Bound states of a tree with six attractive vertices and three leads

The wires are AC, BE, EF, HK, IL, MN of length 1; AB, CD, FG, GH, HI, HJ, LM of length 2. Half-infinite leads start at B, C and H. A continuous ψ has the energy ∫ψ′² + Σαψ(vertex)², with α = −1 at E; α = −1/2 at A, F, G, K and L; α = 0 at B, C, D, H, J and N; α = 3 at I and M. Count the levels λ = −κ² below the continuum, and bound them.

Bounds on λ and κ are rounded outwards (lower ones down, upper ones up), and for the supersolution κ coth κℓ is rounded down and κ/sinh κℓ up. Percentages and factors come from the printed bounds, and are rounded up.

For given vertex values, named after the vertices, the least energy is approached with ψ linear on the wires and nearly constant on the leads:

A² + 3B²/2 + 3C²/2 + D²/2 + E² + F² + G²/2 + 5H²/2 + 9I²/2 + J²/2 + K²/2 + L² + 9M²/2 + N² − AB − 2AC − 2BE − CD − 2EF − FG − GH − HI − HJ − 2HK − 2IL − LM − 2MN
= (1/2)(D − C)² + (C − A)² + (1/2)(J − H)² + (1/2)(K − 2H)² + (N − M)² + (7/2)(M − L/7)² + (13/14)(L − 14I/13)² + (89/26)(I − 13H/89)² − (13/178)(H + 89G/13)² + (51/13)(G − 13F/102)² + (191/204)(F − 204E/191)² − (13/191)(E + 191B/13)² + (421/26)(B − 13A/421)² − (13/842)A².

With three negative squares, there are exactly three negative levels.

Cutting every wire at its midpoint lowers all levels, and forcing ψ = 0 at a vertex's neighbours raises the lowest. Either way, each attractive vertex is left at the centre of a star, whose κ solves one equation.

vertex | cut star | pinned star
A, F, L | κ[tanh(κ/2) + tanh(κ)] = 1/2, κ ≤ 0.602 | unbound: Σ1/ℓ = 3/2 ≥ 1/2
E | κ[2 tanh(κ/2)] = 1, κ ≤ 1.044 | unbound: Σ1/ℓ = 2 ≥ 1
G | κ[2 tanh(κ)] = 1/2, κ ≤ 0.522 | unbound: Σ1/ℓ = 1 ≥ 1/2
K | κ[tanh(κ/2)] = 1/2, κ ≤ 1.044 | unbound: Σ1/ℓ = 1 ≥ 1/2

So λ₁ ≥ −1.09. No pinned star binds, though the network does.

For given vertex values, the least energy plus κ²∫ψ² is a quadratic form. Its matrix Q has the diagonal α + κ×(leads) + Σκ coth κℓ and the off-diagonals −κ/sinh κℓ. At κ = 0.58, (κ coth κℓ, κ/sinh κℓ) is (1.109, 0.947) for ℓ = 1; (0.706, 0.404) for ℓ = 2. Rounded down and applied to (11, 24, 5, 3, 56, 48, 24, 5, 1, 3, 8, 2, 1, 1), Q gives

A: 1.315×11 − 0.404×24 − 0.947×5 = 0.034
B: 2.395×24 − 0.404×11 − 0.947×56 = 0.004
C: 2.395×5 − 0.947×11 − 0.404×3 = 0.346
D: 0.706×3 − 0.404×5 = 0.098
E: 1.218×56 − 0.947×(24 + 48) = 0.024
F: 1.315×48 − 0.947×56 − 0.404×24 = 0.392
G: 0.912×24 − 0.404×(48 + 5) = 0.476
H: 3.807×5 − 0.404×(24 + 1 + 3) − 0.947×8 = 0.147
I: 4.815×1 − 0.404×5 − 0.947×2 = 0.901
J: 0.706×3 − 0.404×5 = 0.098
K: 0.609×8 − 0.947×5 = 0.137
L: 1.315×2 − 0.947×1 − 0.404×1 = 1.279
M: 4.815×1 − 0.404×2 − 0.947×1 = 3.06
N: 1.109×1 − 0.947×1 = 0.162

Such a positive vector with no negative row (a supersolution) makes Q positive semidefinite, so λ₁ ≥ −0.3364. In general Q has one negative pivot for each level below −κ². Take the pivots from A to N.

At κ = 0.575 they are 1.31, 2.26, 1.66, 0.605, 0.809, 0.202, 0.096, 2.08, 4.73, 0.623, 0.114, 1.11, 4.66, 0.916, and at 0.574 the negative one is K's −0.0043, so −0.3307 ≤ λ₁ ≤ −0.3294.
At κ = 0.218 they are 1.05, 1.54, 0.688, 0.190, 0.038, −24.7, 0.572, 2.42, 4.45, 0.432, 0.0042, 0.110, 2.42, 0.609, and at 0.217 the negative ones are F's −30 and L's −0.25, so −0.04753 ≤ λ₂ ≤ −0.04708.
At κ = 0.0125 they are 1.00, 1.26, 0.315, −0.293, 1.06, 0.053, −4.19, 2.57, 4.40, 0.401, 0.0044, 0.075, 1.18, 0.156, and at 0.0124 the negative ones are D's −0.29, G's −4.2 and M's −0.83, so −0.0001563 ≤ λ₃ ≤ −0.0001537.

Against those upper bounds, κ² of the deepest cut stars overstates the binding energies by at most a factor of 3.4, a factor of 24 and a factor of 2358, and the supersolution, with κ set just above the numerical ground state's, overstates the first by at most 2.2%.